Barta and Temple with polynomials for a linear-plus-quadratic potential in a ball

(a) A particle in the unit ball, with ψ = 0 on the boundary, has H = −∇² + V with V = 4r² − 30r (ħ²/2m = 1). E₀ is its lowest energy. Enclose E₀.
(b) As in (a), with V = 8r² − 30r.

Bounds are rounded outwards (lower ones down, upper ones up), the second level without V is rounded down, and energy variances are rounded up. Gaps and percentages come from the rounded numbers as printed.

(a) The ground state has no node, so work among radial states. Here ∇²ψ = ψ″ + 2ψ′/r, with weight r².

If ψ > 0 inside, Barta's inequality gives E₀ ≥ inf U, where U = Hψ/ψ.

For ψ = (1 − r)(1 + r) = 1 − r², Hψ = 6 − 30r + 4r² + 30r³ − 4r⁴, and
  (1 − r)(1 + r)(U + 53/7) = 95/7 − 30r − 25r²/7 + 30r³ − 4r⁴ = (r − 2/3)²[r(74/3 − 4r) + 1912/63] + (47/63)(r − 1/3)² ≥ 0
so E₀ ≥ −53/7 > −7.58.

Without V the second level of this sector is 4π² > 39. As
  V + 26 = 26 − 30r + 4r² = (1 − r)(26 − 4r) ≥ 0
H's second level is E₁ ≥ 39 − 26 = 13 = ρ. If E₁ ≥ ρ, then (H − E₀)(H − ρ) ≥ 0, so a state of mean energy η < ρ and variance σ² gives Temple's bounds η − σ²/(ρ − η) ≤ E₀ ≤ η.

For ψ = 1 + r/2 − 5r²/2 + r³, (H + 4)ψ = −1/r + 19 − 40r − 21r² + 81r³ − 40r⁴ + 4r⁵. Averaging over the normalized measure, ⟨rⁿ⟩ = 3/(n + 3). Then
  ‖ψ‖² = ⟨1 + r − 19r²/4 − r³/2 + 29r⁴/4 − 5r⁵ + r⁶⟩ = 1 + 3/4 − 57/20 − 1/4 + 87/28 − 15/8 + 1/3 = 181/840
  (ψ, (H + 4)ψ) = ⟨−1/r + 37/2 − 28r − 179r²/2 + 379r³/2 + 13r⁴ − 479r⁵/2 + 183r⁶ − 50r⁷ + 4r⁸⟩ = −3/2 + 37/2 − 21 − 537/10 + 379/4 + 39/7 − 1437/16 + 61 − 15 + 12/11 = −617/6160
  ‖(H + 4)ψ‖² = ⟨1/r² − 38/r + 441 − 1478r + 640r² + 4838r³ − 7567r⁴ − 50r⁵ + 7921r⁶ − 6648r⁷ + 2248r⁸ − 320r⁹ + 16r¹⁰⟩ = 3 − 57 + 441 − 2217/2 + 384 + 2419 − 3243 − 75/4 + 7921/3 − 9972/5 + 6744/11 − 80 + 48/13 = 21163/8580
so η = −4 + (−617/6160)/(181/840) = −17779/3982 and σ² = (21163/8580)/(181/840) − (1851/3982)² < 11.3. Thus E₀ ≥ −17779/3982 − 11.3/(13 + 17779/3982) > −5.12.

So −5.12 ≤ E₀ ≤ −4.46, a gap of 6.2% of the kinetic energy (10.6). Numerically (uncertified) E₀ ≈ −4.725. On the same scale the lower bounds −7.58 and −5.12 miss it by 27% and 3.7%, and the upper by 2.5%.

(b) For ψ = (1 − r)(1 + r) = 1 − r², Hψ = 6 − 30r + 8r² + 30r³ − 8r⁴, and
  (1 − r)(1 + r)(U + 47/8) = 95/8 − 30r + 17r²/8 + 30r³ − 8r⁴ = (r − 5/8)²[r(20 − 8r) + 121/4] + 15/256 ≥ 0
so E₀ ≥ −47/8 > −5.88.

As
  V + 22 = 22 − 30r + 8r² = (1 − r)(22 − 8r) ≥ 0
H's second level is E₁ ≥ 39 − 22 = 17 = ρ.

For ψ = 1 + r − 3r² + r³, (H + 3)ψ = −2/r + 21 − 39r − 31r² + 101r³ − 54r⁴ + 8r⁵. Averaging over the normalized measure, ⟨rⁿ⟩ = 3/(n + 3). Then
  ‖ψ‖² = ⟨1 + 2r − 5r² − 4r³ + 11r⁴ − 6r⁵ + r⁶⟩ = 1 + 3/2 − 3 − 2 + 33/7 − 9/4 + 1/3 = 25/84
  (ψ, (H + 3)ψ) = ⟨−2/r + 19 − 12r − 135r² + 208r³ + 101r⁴ − 380r⁵ + 271r⁶ − 78r⁷ + 8r⁸⟩ = −3 + 19 − 9 − 81 + 104 + 303/7 − 285/2 + 271/3 − 117/5 + 24/11 = −229/2310
  ‖(H + 3)ψ‖² = ⟨4/r² − 84/r + 597 − 1514r − 185r² + 6876r³ − 9217r⁴ − 1714r⁵ + 12925r⁶ − 11404r⁷ + 4532r⁸ − 864r⁹ + 64r¹⁰⟩ = 12 − 126 + 597 − 2271/2 − 111 + 3438 − 27651/7 − 2571/4 + 12925/3 − 17106/5 + 1236 − 216 + 192/13 = 19163/5460
so η = −3 + (−229/2310)/(25/84) = −4583/1375 and σ² = (19163/5460)/(25/84) − (458/1375)² < 11.7. Thus E₀ ≥ −4583/1375 − 11.7/(17 + 4583/1375) > −3.91.

So −3.91 ≤ E₀ ≤ −3.33, a gap of 5.6% of the kinetic energy (10.4). Numerically (uncertified) E₀ ≈ −3.386. On the same scale the lower bounds −5.88 and −3.91 miss it by 24% and 5.0%, and the upper by 0.54%.